Stark shift of 3H-diazirine at 50 kV/cm

Treat 3H-diazirine (SMILES C1N=N1) as a rigid rotor with principal axes a, b and c, ignoring nuclear spin. Its calculated dipole (B3LYP/def2-SVPD) is 1.75 D along the a axis. With no angular momentum about the field, a state is a function of the field's direction n = (x, y, z) in the frame (a, b, c). In GHz, with its rounded rotational constants, a coupling of 0.5034 per D·kV/cm and L = −i n×∇ on the unit sphere,

H = 41.5 L_x² + 23.8 L_y² + 16.9 L_z² − 44x.

Bound its lowest eigenvalue E, and how well 50 kV/cm orients the dipole. All claims are about this model, not about experiment.

Bounds, including derived ones and any figure marked "at least", are rounded outwards (lower ones down, upper ones up). Gaps and percentages come from the printed bounds.

The field term alone gives E ≥ −44. To use the kinetic energy, take Barta's bound E ≥ min Hψ/ψ with ψ = exp(k·n). The linear part of this local energy is (40.7k_x − 44)x, when k_y = k_z = 0, and the rest is −41.5(n×k)_x² − 23.8(n×k)_y² − 16.9(n×k)_z². Cancelling the linear part, with k ≈ (1.08, 0, 0), proves E ≥ −27.9. The better choice k = (0.73, 0, 0) has

Hψ/ψ ≈ −14.289x − 9.006y² − 12.683z².

Add 12.69(x² + y² + z² − 1), which is zero, and complete the squares:

12.69(x − 0.563)² + 3.684y² + 0.00698z² − 16.712.

Done in exact fractions, this gives E ≥ −16.72.

From above, k = (0.9, 0, 0) has |⟨n⟩| = coth 2|k| − 1/(2|k|) = 0.500627, with |k| = 0.900000, and energy (0.500627/0.900000)(20.35·0.9² − 44·0.9). Hence E ≤ −12.85.

For a convergent ladder, keep the spherical harmonics up to J, and within the rest replace the field term by its minimum, −44. That lowers H and leaves only shell J + 1 coupled; higher shells lie above 16.9(J + 2)(J + 3) − 44. At J = 0 the coupled levels solve E = −44²/[3(−3.30 − E)], the rest of shell 1 lies at 14.40 and 21.30, and the bound is the least of all these.

J | lower | Ritz (upper) | gap/|E| | time
0 | −28 | 0 | 216% | 5 ms
1 | −13.4 | −12.1 | 10% | 6 ms
2 | −12.970 | −12.954 | 0.12% | 8 ms
3 | −12.966689 | −12.966625 | 0.00049% | 7 ms
4 | −12.966682 | −12.966681 | 7.7×10⁻⁶% | 7 ms

So the exponentials miss E by 29% from below and 0.90% from above, and the ladder passes them at J = 1 and J = 2. Second-order perturbation theory, −(44²/40.7)/3 = −15.86, is too low by at least 2.8. Harmonic libration about the field, with quanta 38.56 and 45.76, gives half their sum less 44, or −1.84, too high by at least 11.

E is concave in the field, and its slope against the relative field is −44⟨cos⟩, for the angle between dipole and field. At 49.5 and 50.5 kV/cm it is at least −12.7466 and −13.188, against at most −12.9666 midway. So (−12.7466 + 12.9666)/0.01 ≤ 44⟨cos⟩ ≤ (−12.9666 + 13.188)/0.01, and for 3H-diazirine ⟨cos⟩ lies in [0.5000, 0.5032]. The next eigenvalue of this H, 40.7 above E without a field, lies in [47.15757, 47.15758] by the last row's matrices, which is 60.1242 to 60.1243 above it.

Gaps and ratios use the printed bounds unless stated. Intermediate decimals and uncertified values are each rounded from full precision. The comparisons with E use the table's best bounds, which are tighter than the worked exponentials'.